The transverse-field Ising model on a tetrahedron with a dangling site on each vertex, at Γ = 1.5

With Pauli matrices on 8 sites, H = C − Γ Σ Xᵢ and C = Σ J ZᵢZⱼ over 10 bonds:
J = −1 on 1–2, 1–3, 1–4, 1–5, 2–3, 2–4, 2–6, 3–4, 3–7, 4–8
Bound the lowest energy E₀.

Bounds are rounded outwards (lower ones down, upper ones up), and the values g(b) are rounded down before they are summed. Errors come from the printed bounds.

C is least, −10, in 2 configurations, such as all up. So −10 − 8×1.5 = −22 ≤ E₀ ≤ −12, the energy with every X = 1. Give each site half of its bonds' energy, of size at most ½Σ|J|. Xᵢ anticommutes with that, so E₀ ≥ −4×√(1.5² + 0.5²) − 4×√(1.5² + 2²) ≥ −16.325.

No off-diagonal element is positive, so E₀ ≥ min Hψ/ψ over configurations, for any ψ > 0 (Barta). Take ψ = r^(C/2) with r = 0.703. If flipping site i raises C by 2bᵢ, then Hψ/ψ = Σ g(bᵢ) with g(b) = −b/2 − 1.5×0.703ᵇ, which is at least −2.367 at b = 4, −1.742 at 2, −1.555 at 1, −1.5 at 0, −1.634 at −1, −2.036 at −2, −4.142 at −4. The worst configuration at each value of C:
C | configurations | down spins of the worst | Hψ/ψ
−10 | 2 | {} | 4g(4) + 4g(1) ≥ −15.688
−8 | 8 | {5} | 3g(4) + g(2) + 3g(1) + g(−1) ≥ −15.142
−6 | 12 | {5,6} | 2g(4) + 2g(2) + 2g(1) + 2g(−1) ≥ −14.596
−4 | 16 | {1…5} | g(4) + 3g(2) + g(1) + 3g(−1) ≥ −14.05
−2 | 40 | {1} | 3g(2) + 3g(1) + g(−1) + g(−4) ≥ −15.667
0 | 72 | {2,5} | 2g(2) + 2g(1) + g(0) + 2g(−1) + g(−4) ≥ −15.504
2 | 68 | {3,5,6} | g(2) + g(1) + 2g(0) + 3g(−1) + g(−4) ≥ −15.341
4 | 32 | {2,3,4,5} | 3g(0) + 4g(−1) + g(−4) ≥ −15.178
6 | 6 | {3,4,5,6} | 4g(−1) + 4g(−2) ≥ −14.68
So Barta's bound is E₀ ≥ −15.688.

The eigenvector certifies −14.71277 ≤ E₀ ≤ −14.71276. It has mean X ≈ 0.71, and weight ≈ 0.24 on the 2 minima of C. Optimized Barta and Rayleigh bounds, with sizes counted after symmetry, and errors from that upper end relative to the 2.71276 that it gains below −12:
  log ψ ∝ C (1 parameter): −15.677 (36%) and −14.574 (5.1%)
  a weight per bond (2 parameters): −15.573 (32%) and −14.578 (5.0%)
  + ZᵢZⱼ at distance 2 (3 parameters): −15.180 (17%) and −14.688 (0.91%)
  + all ZᵢZⱼ (4 parameters): −15.059 (13%) and −14.690 (0.84%)
  + any function of each bᵢ (6 parameters): −14.869 (5.8%) and −14.7106 (0.080%)
Minimizing ⟨H⟩ subject only to ⟨O†O⟩ ≥ 0 needs no enumeration. It gives −14.985 (10%; 14 moments) with O spanned by 1 and single Paulis, −14.985 (10%; 22 moments) with bond ZZ too and −14.729 (0.60%; 72 moments) with all bond strings.

The two simple lower bounds at other fields, each retuned:
Γ | anticommutation ≥ | r | Barta ≥ | E₀ ≤
0.25 | −10.30 | 0.43 | −10.47 | −10.15
1 | −13.42 | 0.627 | −13.13 | −12.24
3 | −26.59 | 0.8323 | −25.75 | −25.06
10 | −80.85 | 0.9495 | −80.50 | −80.26